Densest packings on the edge-centred cubic lattice that avoid given separations

The infinite edge-centred cubic lattice consists of the integer points (x, y, z) with no odd coordinate (type A) or one (type B), with metric R² = x² + y² + z². Each site has an occupation n = 0 or 1. Pairs fall into symmetry classes, and no two particles may form a pair of an excluded class.

class | R² | example | pairs per site
1 | 1 | (0,0,0) to (1,0,0), A–B | 3/2
2 | 2 | (1,0,0) to (0,1,0), B–B | 3
3′ | 4 | (0,0,0) to (2,0,0), A–A | 3/4
3″ | 4 | (−1,0,0) to (1,0,0), B–B, a site at its midpoint | 3/4
5 | 6 | (2,1,0) to (0,0,1), B–B | 6

Bound the greatest density θ of this hard-core gas, over all configurations, when the excluded classes are {3′, 3″}, {1, 3′, 3″}, {1, 2, 3′, 3″} or {1, 2, 3′, 3″, 5}.

An inequality that holds in every state of a small cluster can be averaged over all the cluster's symmetry images. That makes it a linear constraint on θ = ⟨n⟩ and on each class's P = ⟨nᵢnⱼ⟩ in any configuration, periodic or not. Below, a, b, c, … are the values on a cluster's sites, in order, and brackets give the classes of their pairs. In terms of the densities on each type of site, θ = (θ_A + 3θ_B)/4.

Excluding {3′, 3″}.
On the pair a (−1,0,0), b (1,0,0) [types BB; excluded], ⟨(1−a)(1−b)⟩ = 1 − 2θ_B ≥ 0. Hence θ ≤ 5/8.
On (0,0,0), (2,0,0) [types AA; excluded], ⟨(1−a)(1−b)⟩ = 1 − 2θ_A ≥ 0. With the constraints so far, θ ≤ 1/2.
With particles only where x + y + z ≡ 0, 1 mod 4 (8-site cell, space group R3m), θ = 1/2 is attained.

Excluding {1, 3′, 3″}.
On the straight row a (−1,0,0), b (0,0,0), c (1,0,0) [types BAB; all pairs excluded], only one particle fits, so 1 − θ_A − 2θ_B ≥ 0. With the constraints so far, θ ≤ 3/8.
With particles only where x + y + z ≡ 1 mod 4 (8-site cell, space group R-3m), θ = 3/8 is attained.

Excluding {1, 2, 3′, 3″}.
On the centred octahedron a (0,0,−1), b (0,−1,0), c (−1,0,0), d (0,0,0), e (1,0,0), f (0,1,0), g (0,0,1) [types BBBABBB; all pairs excluded], only one particle fits, so 1 − θ_A − 6θ_B ≥ 0. With the constraints so far, θ ≤ 3/16.
On (0,0,0), (2,0,0), (1,2,0) [types AAB; ab excluded; ac, bc in a further class 4, with R² = 5], the integer N = a+b−c has ⟨N⟩ = 2θ_A − θ_B and ⟨N²⟩ = 2θ_A + θ_B − 4P₄, so N(N−1) ≥ 0 gives θ_B − 2P₄ ≥ 0. On a (0,0,−1), b (0,−1,0), c (0,0,0), d (1,0,0), e (2,0,0), f (0,1,0), g (0,0,1) [types BBABABB; ab, ac, ad, af, ag, bc, bd, bf, bg, cd, ce, cf, cg, de, df, dg, fg excluded; ae, be, ef, eg in 4], N = a+b+c+d+e+f+g has ⟨N⟩ = 2θ_A + 5θ_B and ⟨N²⟩ = 2θ_A + 5θ_B + 8P₄, so (N−1)(N−2) ≥ 0 gives 1 − 2θ_A − 5θ_B + 4P₄ ≥ 0. Adding these two with weights 2 and 1 cancels P₄ and leaves 1 − 2θ_A − 3θ_B ≥ 0. With the constraints so far, θ ≤ 1/6.
With particles only where 2x − y + z ≡ 0 mod 6 (12-site cell, space group C2/m), θ = 1/6 is attained.

Excluding {1, 2, 3′, 3″, 5}. The bound θ ≤ 1/6 still holds.
With the same packing, θ = 1/6 is attained.

excluded classes | sites in the largest cluster that the bound uses | upper bound | packing's density | gap relative to that density
{3′, 3″} | 2 | 1/2 | 1/2 | 0
{1, 3′, 3″} | 3 | 3/8 | 3/8 | 0
{1, 2, 3′, 3″} | 7 | 1/6 | 1/6 | 0
{1, 2, 3′, 3″, 5} | 7 | 1/6 | 1/6 | 0